Ground state of a quantum graph with two independent loops and five Dirichlet ends

The wires are AB, BC, BD, DE, DF, FG, GH, GI, GJ, HI, JK, JL, JM, KL, FO, HO, IO, KO, LO of length 1. On each, the Hamiltonian is −d²/dx². At an end marked O, ψ = 0. At the vertices A to M, ψ is continuous and its outgoing slopes add up to zero. Bound the lowest level λ₁.

Bounds are rounded outwards (lower ones down, upper ones up), and the tabulated energies are rounded up. Gaps come from the printed bounds.

The total length is 19, and cutting AB, BC, BD, DE, DF or JM would isolate a part from O, so rearrangement onto an interval with one free end gives λ₁ ≥ π²/1444 ≥ 0.00683.

The torsion function w solves −w″ = 1. Its vertex values, named after the vertices, obey Σ(own − neighbour's)/ℓ = Σℓ/2, summed over a vertex's wires, of lengths ℓ:

2A − 2B = 1
−2A + 6B − 2C − 2D = 3
−2B + 2C = 1
−2B + 6D − 2E − 2F = 3
−2D + 2E = 1
−2D + 6F − 2G = 3
−F + 4G − H − I − J = 2
−2G + 6H − 2I = 3
−2G − 2H + 6I = 3
−G + 4J − K − L − M = 2
−2J + 6K − 2L = 3
−2J − 2K + 6L = 3
−2J + 2M = 1

So (A, B, C, D, E, F, G, H, I, J, K, L, M) = (202, 194, 202, 154, 162, 82, 68, 46, 46, 66, 45, 45, 74)/16.

wire | ℓ | w, with x from the first end | maximum | ∫w | ∫w²
AB | 1 | 101/8 − x²/2 | 101/8 at A | 299/24 | 155.23
BC | 1 | 97/8 + x − x²/2 | 101/8 at C | 299/24 | 155.23
BD | 1 | 97/8 − 2x − x²/2 | 97/8 at B | 263/24 | 120.61
DE | 1 | 77/8 + x − x²/2 | 81/8 at E | 239/24 | 99.19
DF | 1 | 77/8 − 4x − x²/2 | 77/8 at D | 179/24 | 57.32
FG | 1 | 41/8 − 3x/8 − x²/2 | 41/8 at F | 229/48 | 22.83
GH | 1 | 17/4 − 7x/8 − x²/2 | 17/4 at G | 175/48 | 13.45
GI | 1 | 17/4 − 7x/8 − x²/2 | 17/4 at G | 175/48 | 13.45
GJ | 1 | 17/4 + 3x/8 − x²/2 | 4.320 at x = 3/8 | 205/48 | 18.24
HI | 1 | 23/8 + x/2 − x²/2 | 3 at x = 1/2 | 71/24 | 8.75
JK | 1 | 33/8 − 13x/16 − x²/2 | 33/8 at J | 3.55 | 12.76
JL | 1 | 33/8 − 13x/16 − x²/2 | 33/8 at J | 3.55 | 12.76
JM | 1 | 33/8 + x − x²/2 | 37/8 at M | 107/24 | 19.90
KL | 1 | 45/16 + x/2 − x²/2 | 47/16 at x = 1/2 | 139/48 | 8.39
FO | 1 | 41/8 − 37x/8 − x²/2 | 41/8 at F | 127/48 | 9.19
HO | 1 | 23/8 − 19x/8 − x²/2 | 23/8 at H | 73/48 | 3.00
IO | 1 | 23/8 − 19x/8 − x²/2 | 23/8 at I | 73/48 | 3.00
KO | 1 | 45/16 − 37x/16 − x²/2 | 45/16 at K | 1.49 | 2.88
LO | 1 | 45/16 − 37x/16 − x²/2 | 45/16 at L | 1.49 | 2.88

For a positive function, the least value of −w″/w is a lower bound (Barta), so λ₁ ≥ 1/max w ≥ 0.07920. As a trial state, w gives λ₁ ≤ ∫w/∫w² ≈ 95.71/739.1, at most 0.1295.

A bound on λ₂ comes from the trace of the Green function. Between vertices it is the inverse R of the conductance matrix, and 32R has the lower triangle

A: 116
B: 84 84
C: 84 84 116
D: 52 52 52 52
E: 52 52 52 52 84
F: 20 20 20 20 20 20
G: 8 8 8 8 8 8 16
H: 4 4 4 4 4 4 8 16
I: 4 4 4 4 4 4 8 8 16
J: 4 4 4 4 4 4 8 4 4 20
K: 2 2 2 2 2 2 4 2 2 10 17
L: 2 2 2 2 2 2 4 2 2 10 9 17
M: 4 4 4 4 4 4 8 4 4 20 10 10 52

Setting ψ = 0 at all vertices lowers no level, and reduces Σ1/λₙ by T = Σℓ(Rᵤᵤ + Rᵤᵥ + Rᵥᵥ)/3 = (284 + 284 + 188 + 188 + 92 + 44 + 40 + 40 + 44 + 40 + 47 + 47 + 92 + 43 + 20 + 16 + 16 + 17 + 17)/96 = 1559/96. It leaves the lowest levels π² and π². So 1/λ₁ ≤ T + 1/π², or λ₁ ≥ 0.06119, and 1/λ₂ ≤ T + 2/π² − 1/0.1295, or λ₂ ≥ 0.114. That fails to clear 0.1295.

Grounding one more vertex (ψ = 0 there) gives a lowest level of at most λ₂. The new torsion function peaks at 4.466 for A, 85/21 for B, 4.466 for C, 101/26 for D, 89/14 for E, 15/2 for F, 21/2 for G, 381/32 for H, 381/32 for I, 59/5 for J, 209/17 for K, 209/17 for L and 319/26 for M. With D grounded it has A = 3, B = 5/2, C = 3, E = 1/2, F = 37/26, G = 36/13, H = 111/52, I = 111/52, J = 44/13, K = 127/52, L = 127/52, M = 101/26 and peaks at M, so Barta gives λ₂ ≥ 0.257.

The energy of w is 95.71/739.1 ≈ 0.1295, and its variance is 19/739.1 − 0.1295² ≈ 0.00894. Temple's bound is 0.1295 − 0.00894/(0.257 − 0.1295), so λ₁ ≥ 0.0593, no better than Barta's 0.07920. Each further step solves −v″ = w and replaces w by v. The table gives its energy and variance, and Temple's bound both with λ₂ ≥ 0.257 and with λ₂ ≥ 0.376, which an exact count of levels proves.

step | upper | variance | lower, with 0.257 | with 0.376 | smaller gap/upper | time so far
1 | 0.1295 | 0.00894 | 0.0593 | 0.0932 | 28% | <1 ms
2 | 0.10758 | 0.000532 | 0.1040 | 0.1055 | 1.9% | 3 ms
3 | 0.10577 | 4.2×10⁻⁵ | 0.10549 | 0.10561 | 0.15% | 6 ms
4 | 0.1056267 | 3.3×10⁻⁶ | 0.105604 | 0.105614 | 0.012% | 10 ms